Anticommuting sets for a compass model in a field on two triangles that share a side

Each site has a spin ½ with Pauli matrices X, Y, Z, and a string is a product of these. Enclose the lowest eigenvalue E₀ of
  (a) H = −Z₁Z₂ − X₁X₃ − Y₂Y₃ − X₂X₄ − Z₃Z₄ − Z₁ − Z₂ − Z₃ − Z₄
  (b) H = −2Y₁Y₂ − 2X₁X₃ − 2Z₂Z₃ − 3X₂X₄ − 3Y₃Y₄ − Y₁ − Y₂ − Y₃ − 2Y₄

Bounds are rounded outwards (lower ones down, upper ones up). Percentages come from the rounded numbers as printed.

(a) Giving each term its own lowest eigenvalue, E₀ ≥ −9. These terms anticommute:
  Z₁Z₂ with X₁X₃, Y₂Y₃, X₂X₄
  X₁X₃ with Y₂Y₃, Z₃Z₄, Z₁, Z₃
  Y₂Y₃ with X₂X₄, Z₃Z₄, Z₂, Z₃
  X₂X₄ with Z₃Z₄, Z₂, Z₄
A sum Σ aP of mutually anticommuting strings squares to Σ a², so it is at least −√(Σ a²). Splitting the terms into such groups,
  −X₁X₃ − Z₃ ≥ −√(1 + 1) = −√2
  −Y₂Y₃ − X₂X₄ − Z₃Z₄ ≥ −√(1 + 1 + 1) = −√3
  −Z₁ − Z₂ − Z₁Z₂ − Z₄ ≥ −4 (term by term)
and E₀ ≥ −4 − √2 − √3 ≥ −7.1463.

Putting a = ⟨P⟩ gives Σ⟨P⟩² ≤ 1 on any such set. These inequalities can be added with weights, even where the sets overlap. The weighted sets
  1 × {X₁X₃, Z₁}
  1 × {Z₁Z₂, X₁X₃, Y₂Y₃}
  1 × {X₁X₃, Y₂Y₃, Z₃}
  1 × {Y₂Y₃, X₂X₄, Z₂}
  1 × {X₂X₄, Z₄}
  1 × {Y₂Y₃, X₂X₄, Z₃Z₄}
add up to ⟨Z₁Z₂⟩² + 3⟨X₁X₃⟩² + 4⟨Y₂Y₃⟩² + 3⟨X₂X₄⟩² + ⟨Z₃Z₄⟩² + ⟨Z₁⟩² + ⟨Z₂⟩² + ⟨Z₃⟩² + ⟨Z₄⟩² ≤ 6. By Cauchy–Schwarz, with each squared coupling divided by its coefficient in that sum,
  ⟨H⟩² ≤ 6·(1 + 1/3 + 1/4 + 1/3 + 1 + 1 + 1 + 1 + 1) = 83/2,
so E₀ ≥ −√166/2 ≥ −6.4421.

For an upper bound, start from the state with Z₁ = Z₂ = Z₃ = Z₄ = 1. With c = cos θ and s = sin θ, U = exp(iθG/2) has U†PU = cP + i·sPG if P anticommutes with G. Apply U in turn for
  G = X₂Y₃, c₁ = 24/25, s₁ = 7/25
  G = X₂Y₄, c₂ = 40/41, s₂ = −9/41
  G = Y₁X₃, c₃ = 40/41, s₃ = −9/41
Only products of the fixed strings have nonzero means in the starting state, so ⟨Z₁Z₂⟩ = ⟨Z₃Z₄⟩ = c₁c₂c₃ = 1536/1681, ⟨X₁X₃⟩ = −s₃ = 9/41, ⟨Y₂Y₃⟩ = s₁c₂c₃ = 448/1681, ⟨X₂X₄⟩ = −s₂ = 9/41, ⟨Z₁⟩ = c₃ = 40/41, ⟨Z₂⟩ = c₁c₂ = 192/205, ⟨Z₃⟩ = c₁c₃ = 192/205, ⟨Z₄⟩ = c₂ = 40/41. This gives ⟨H⟩ = −1536/1681 − 9/41 − 448/1681 − 9/41 − 1536/1681 − 40/41 − 192/205 − 192/205 − 40/41 ≤ −6.3574.

Hence −6.4421 ≤ E₀ ≤ −6.3574, a gap of 1.3% of the trial energy's depth below the spectrum's mean (at 0). Numerically (uncertified) E₀ ≈ −6.3657, so the lower bound has 90% of the slack. In the numerical ground state the sets have Σ⟨P⟩² ≈ 1.00, 0.95, 1.00, 1.00, 1.00, 0.95. Equality in the bound would need, among other things, ⟨X₁X₃⟩ ≈ 0.31, ⟨X₂X₄⟩ ≈ 0.31 and ⟨Z₁Z₂⟩ ≈ 0.93, where that state has 0.24, 0.24 and 0.91.

(b) Term by term, E₀ ≥ −17. These terms anticommute:
  Y₁Y₂ with X₁X₃, Z₂Z₃, X₂X₄
  X₁X₃ with Z₂Z₃, Y₃Y₄, Y₁, Y₃
  Z₂Z₃ with X₂X₄, Y₃Y₄, Y₂, Y₃
  X₂X₄ with Y₃Y₄, Y₂, Y₄
Grouping the terms,
  −2Y₁Y₂ − 2X₁X₃ ≥ −√(4 + 4) = −2√2
  −2Z₂Z₃ − 3X₂X₄ − 3Y₃Y₄ ≥ −√(4 + 9 + 9) = −√22
  −Y₁ − Y₂ − Y₃ − 2Y₄ ≥ −5 (term by term)
and E₀ ≥ −5 − 2√2 − √22 ≥ −12.5189.

The weighted sets
  1 × {X₁X₃, Y₁}
  2 × {Y₁Y₂, X₁X₃, Z₂Z₃}
  1 × {X₁X₃, Z₂Z₃, Y₃}
  1 × {Z₂Z₃, X₂X₄, Y₂}
  2 × {X₂X₄, Y₄}
  3 × {Z₂Z₃, X₂X₄, Y₃Y₄}
add up to 2⟨Y₁Y₂⟩² + 4⟨X₁X₃⟩² + 7⟨Z₂Z₃⟩² + 6⟨X₂X₄⟩² + 3⟨Y₃Y₄⟩² + ⟨Y₁⟩² + ⟨Y₂⟩² + ⟨Y₃⟩² + 2⟨Y₄⟩² ≤ 10. By Cauchy–Schwarz,
  ⟨H⟩² ≤ 10·(4/2 + 4/4 + 4/7 + 9/6 + 9/3 + 1 + 1 + 1 + 4/2) = 915/7,
so E₀ ≥ −11.4331.

For an upper bound, start from the state with Y₁ = Y₂ = Y₃ = Y₄ = 1. Apply U in turn for
  G = X₂Z₄, c₁ = 12/13, s₁ = 5/13
  G = Z₁X₃, c₂ = 24/25, s₂ = 7/25
  G = Z₂X₃Y₄, c₃ = 24/25, s₃ = −7/25
Then ⟨Y₁Y₂⟩ = ⟨Y₃Y₄⟩ = c₁c₂c₃ = 6912/8125, ⟨X₁X₃⟩ = s₂ = 7/25, ⟨Z₂Z₃⟩ = −c₁c₂s₃ = 2016/8125, ⟨X₂X₄⟩ = s₁ = 5/13, ⟨Y₁⟩ = c₂ = 24/25, ⟨Y₂⟩ = c₁c₃ = 288/325, ⟨Y₃⟩ = c₂c₃ = 576/625, ⟨Y₄⟩ = c₁ = 12/13. This gives ⟨H⟩ = −2·(6912/8125) − 2·(7/25) − 2·(2016/8125) − 3·(5/13) − 3·(6912/8125) − 24/25 − 288/325 − 576/625 − 2·(12/13) ≤ −11.0775.

Hence −11.4331 ≤ E₀ ≤ −11.0775, a gap of 3.2% of the trial energy's depth below the spectrum's mean (at 0). Numerically E₀ ≈ −11.1114, so the lower bound has 90% of the slack. In the ground state the sets have Σ⟨P⟩² ≈ 0.99, 0.90, 0.99, 0.99, 0.99, 0.94. Equality in the bound would need, among other things, ⟨X₁X₃⟩ ≈ 0.44 and ⟨X₂X₄⟩ ≈ 0.44, where that state has 0.30 and 0.36.